Rydberg blockade on a 9-site patch of the honeycomb lattice, at detuning Δ = 3

9 atoms sit on a triangular grid of spacing 1 (dots are empty):
   1   2   .   .
 3   .   4   5
   6   7   .   8
 9   .   .   .
A radius of 1.3 blockades 9 pairs: 1–2, 1–3, 2–4, 3–6, 4–5, 4–7, 5–8, 6–7, 6–9. No such pair may be doubly excited. In units of half the Rabi frequency, H = −Σ σˣᵢ − Δk on the allowed configurations, where k counts excited atoms and Δ = 3. Bound the lowest energy E₀.

Bounds, including those on Hψ/ψ, ⟨k⟩ and the cliques' levels, are rounded outwards (lower ones down, upper ones up). Widths come from the printed bounds.

Keeping the blockade only inside the cliques {1,3}, {2}, {4,7}, {5,8}, {6,9} enlarges the space, which can only lower the energy. Each clique is then a superatom whose drive grows as √size, with lowest level −(3 + √(9 + 4×2))/2 > −3.562 and −(3 + √(9 + 4×1))/2 > −3.303, so E₀ ≥ −4×3.562 − 3.303 = −17.551.

Off-diagonal elements are ≤ 0, so E₀ ≥ min Hψ/ψ for any ψ > 0 (Barta). The N(k) configurations with k excitations leave at most F(k) atoms free to be excited. Take ψ = 1.8ᵏ. Then Hψ/ψ (last column) is lowest for an excited set that leaves the most free:
k | N | such a set | its free atoms | F | −k/1.8 − 3k − 1.8F ≥
0 | 1 | {} | {1…9} | 9 | −16.2
1 | 9 | {8} | {1,2,3,4,6,7,9} | 7 | −16.16
2 | 27 | {3,9} | {2,4,5,7,8} | 5 | −16.12
3 | 32 | {2,3,7} | {5,8,9} | 3 | −16.07
4 | 14 | {2,3,7,9} | {5,8} | 2 | −17.83
5 | 2 | {2,3,5,7,9} | {} | 0 | −17.78
So this ψ gives E₀ ≥ −17.83. From above, ψ = 4ᵏ weights the rows by N×16ᵏ, mostly k = 3 (4.2%), k = 4 (29.1%) and k = 5 (66.5%). The unrounded weights give ⟨k⟩ ≥ 4.619, so E₀ ≤ −(3 + 2/4)⟨k⟩ ≤ −16.16.

Now let ψ be any function of k. Barta gives E₀ ≥ −17.57 if every ratio r(k) = ψ(k+1)/ψ(k) has F(k)r(k) ≤ 17.57 − 3k − k/r(k−1). Rounding each down:
  r(0) = 17.57/9 → 1.9522
  r(1) = (17.57 − 3 − 1/1.9522)/7 → 2.0082
  r(2) = (17.57 − 6 − 2/2.0082)/5 → 2.1148
  r(3) = (17.57 − 9 − 3/2.1148)/3 → 2.3838
  r(4) = (17.57 − 12 − 4/2.3838)/2 → 1.946
and finally 17.57 − 15 − 5/1.946 ≈ 0.00063 ≥ 0. This is a tridiagonal eigenproblem with squared off-diagonals (k+1)F(k) = 9, 14, 15, 12, 10. Rayleigh's upper bound replaces F(k) by its mean (k+1)N(k+1)/N(k), giving 9, 2²×27/9 ≈ 12.0, 3²×32/27 ≈ 10.7, 4²×14/32 ≈ 7.00, 5²×2/14 ≈ 3.57.

Or each excited atom brings its own factor:
atoms | neighbours | factor | true occupation ≈
8 | 8: {5} | 1.78 | 0.43
9 | 9: {6} | 2.84 | 0.92
1 | 1: {2,3} | 0.68 | 0.001
2 | 2: {1,4} | 2.84 | 0.91
3 | 3: {1,6} | 2.84 | 0.91
5 | 5: {4,8} | 1.78 | 0.43
7 | 7: {4,6} | 2.84 | 0.92
4 | 4: {2,5,7} | 0.68 | 0.0003
6 | 6: {3,7,9} | 0.68 | <0.0001
Of the 85 configurations, none is worse than the first of these three:
  {1,4,6,8} excited, none free: −12 − 3/0.68 − 1/1.78 ≥ −16.974
  {2,3,7,8,9} excited, none free: −15 − 4/2.84 − 1/1.78 ≥ −16.971
  {2,3,5,7,9} excited, none free: −15 − 4/2.84 − 1/1.78 ≥ −16.971
So E₀ ≥ −16.974, against −17.83 with one factor.

Barta's and Rayleigh's bounds, each optimized separately, with parameters counted after symmetry and widths relative to the 1.77588 that driving provably gains below −15:
  ψ(k), from the two tridiagonal eigenvalues (5 parameters): [−17.5697, −16.1822], 78%
  a factor per excited atom (9 parameters): [−16.9693, −16.7757], 11%
  × a function of k (13 parameters): [−16.8328, −16.7757], 3.2%
  × a factor per free atom (20 parameters, 0.1 s): [−16.7779, −16.7758], 0.12%
  × pair factors at distance 2 in the blockade graph (26 parameters, 0.1 s): [−16.77671, −16.77588], 0.047%
  eigenvector (all 85 configurations): [−16.77589, −16.77588]

Eigenvectors also give E₀ ≥ −15.6528 at Δ = 2.75 and −17.9138 at 3.25. By concavity in Δ, the ground state's ⟨k⟩ lies between 4(16.77588 − 15.6528) = 4.49232 and 4(17.9138 − 16.77588) = 4.55168. So a measurement finds one of the 2 maximum independent sets with probability ≥ ⟨k⟩ − 4 ≥ 0.49232 (numerically 0.61).